Rydberg blockade on a king's graph with vacancies (11 atoms), at detuning Δ = 0

11 atoms sit on a square grid of spacing 1 (dots are empty):
  1  2  .  3
  .  4  5  6
  7  .  8  9
 10 11  .  .
A radius of 1.6 blockades 19 pairs: 1–2, 1–4, 2–4, 2–5, 3–5, 3–6, 4–5, 4–7, 4–8, 5–6, 5–8, 5–9, 6–8, 6–9, 7–10, 7–11, 8–9, 8–11, 10–11. No such pair may be doubly excited. In units of half the Rabi frequency, H = −Σ σˣᵢ − Δk on the allowed configurations, where k counts excited atoms and Δ = 0. Bound the lowest energy E₀.

Bounds, including those on Hψ/ψ, ⟨k⟩ and the cliques' levels, are rounded outwards (lower ones down, upper ones up). Widths come from the printed bounds.

Keeping the blockade only inside the cliques {1,2,4}, {3}, {5,6,8,9}, {7,10,11} enlarges the space, which can only lower the energy. Each clique is then a superatom whose drive grows as √size, with lowest level −√4 = −2, −√3 > −1.733 and −√1 = −1, so E₀ ≥ −2 − 2×1.733 − 1 = −6.466.

Off-diagonal elements are ≤ 0, so E₀ ≥ min Hψ/ψ for any ψ > 0 (Barta). The N(k) configurations with k excitations leave at most F(k) atoms free to be excited. Take ψ = 0.6ᵏ. Then Hψ/ψ (last column) is lowest for an excited set that leaves the most free:
k | N | such a set | its free atoms | F | −k/0.6 − 0.6F ≥
0 | 1 | {} | {1…11} | 11 | −6.6
1 | 11 | {1} | {3,5…11} | 8 | −6.47
2 | 36 | {3,9} | {1,2,4,7,10,11} | 6 | −6.94
3 | 41 | {1,3,9} | {7,10,11} | 3 | −6.8
4 | 12 | {1,3,7,8} | {} | 0 | −6.67
So this ψ gives E₀ ≥ −6.94. From above, ψ = 0.55ᵏ weights the rows by N×0.3025ᵏ ≈ 1, 3.33, 3.29, 1.13, 0.100. The unrounded weights give ⟨k⟩ ≥ 1.549, so E₀ ≤ −(2/0.55)⟨k⟩ ≤ −5.63.

Now let ψ be any function of k. Barta gives E₀ ≥ −6.75 if every ratio r(k) = ψ(k+1)/ψ(k) has F(k)r(k) ≤ 6.75 − k/r(k−1). Rounding each down:
  r(0) = 6.75/11 → 0.6136
  r(1) = (6.75 − 1/0.6136)/8 → 0.64
  r(2) = (6.75 − 2/0.64)/6 → 0.6041
  r(3) = (6.75 − 3/0.6041)/3 → 0.5946
and finally 6.75 − 4/0.5946 ≈ 0.023 ≥ 0. This is a tridiagonal eigenproblem with squared off-diagonals (k+1)F(k) = 11, 16, 18, 12. Rayleigh's upper bound replaces F(k) by its mean (k+1)N(k+1)/N(k), giving 11, 2²×36/11 ≈ 13.1, 3²×41/36 ≈ 10.3, 4²×12/41 ≈ 4.68.

Or each excited atom brings its own factor:
atoms | neighbours | factor | true occupation ≈
1 | 1: {2,4} | 0.58 | 0.22
3 | 3: {5,6} | 0.86 | 0.37
10 | 10: {7,11} | 0.58 | 0.20
2 | 2: {1,4,5} | 0.58 | 0.18
7 | 7: {4,10,11} | 0.58 | 0.15
9 | 9: {5,6,8} | 0.61 | 0.26
11 | 11: {7,8,10} | 0.58 | 0.13
6 | 6: {3,5,8,9} | 0.36 | 0.06
4 | 4: {1,2,5,7,8} | 0.58 | 0.07
8 | 8: {4,5,6,9,11} | 0.61 | 0.11
5 | 5: {2,3,4,6,8,9} | 0.36 | 0.03
Of the 101 configurations, none is worse than the first of these three:
  {3,9} excited, {1,2,4,7,10,11} free: −1/0.86 − 1/0.61 − 6×0.58 ≥ −6.283
  none excited, all free: −6×0.58 − 0.86 − 2×0.36 − 2×0.61 ≥ −6.280
  {3,9,11} excited, {1,2,4} free: −1/0.86 − 1/0.61 − 1/0.58 − 3×0.58 ≥ −6.267
So E₀ ≥ −6.283, against −6.94 with one factor.

Barta's and Rayleigh's bounds, each optimized separately, with parameters counted after symmetry and widths relative to the 5.8163 that driving provably gains:
  ψ(k), from the two tridiagonal eigenvalues (4 parameters): [−6.7481, −5.6540], 19%
  a factor per excited atom (11 parameters): [−6.2621, −5.8029], 7.9%
  × a function of k (14 parameters): [−6.1440, −5.8062], 5.8%
  × a factor per free atom (21 parameters): [−5.8729, −5.8159], 0.98%
  × pair factors at distance 2 in the blockade graph (38 parameters): [−5.8447, −5.8162], 0.49%
  eigenvector (all 101 configurations): [−5.8164, −5.8163]

Eigenvectors also give E₀ ≥ −5.3936 at Δ = −0.25 and −6.2856 at 0.25. By concavity in Δ, the ground state's ⟨k⟩ lies between 4(5.8163 − 5.3936) = 1.6908 and 4(6.2856 − 5.8163) = 1.8772.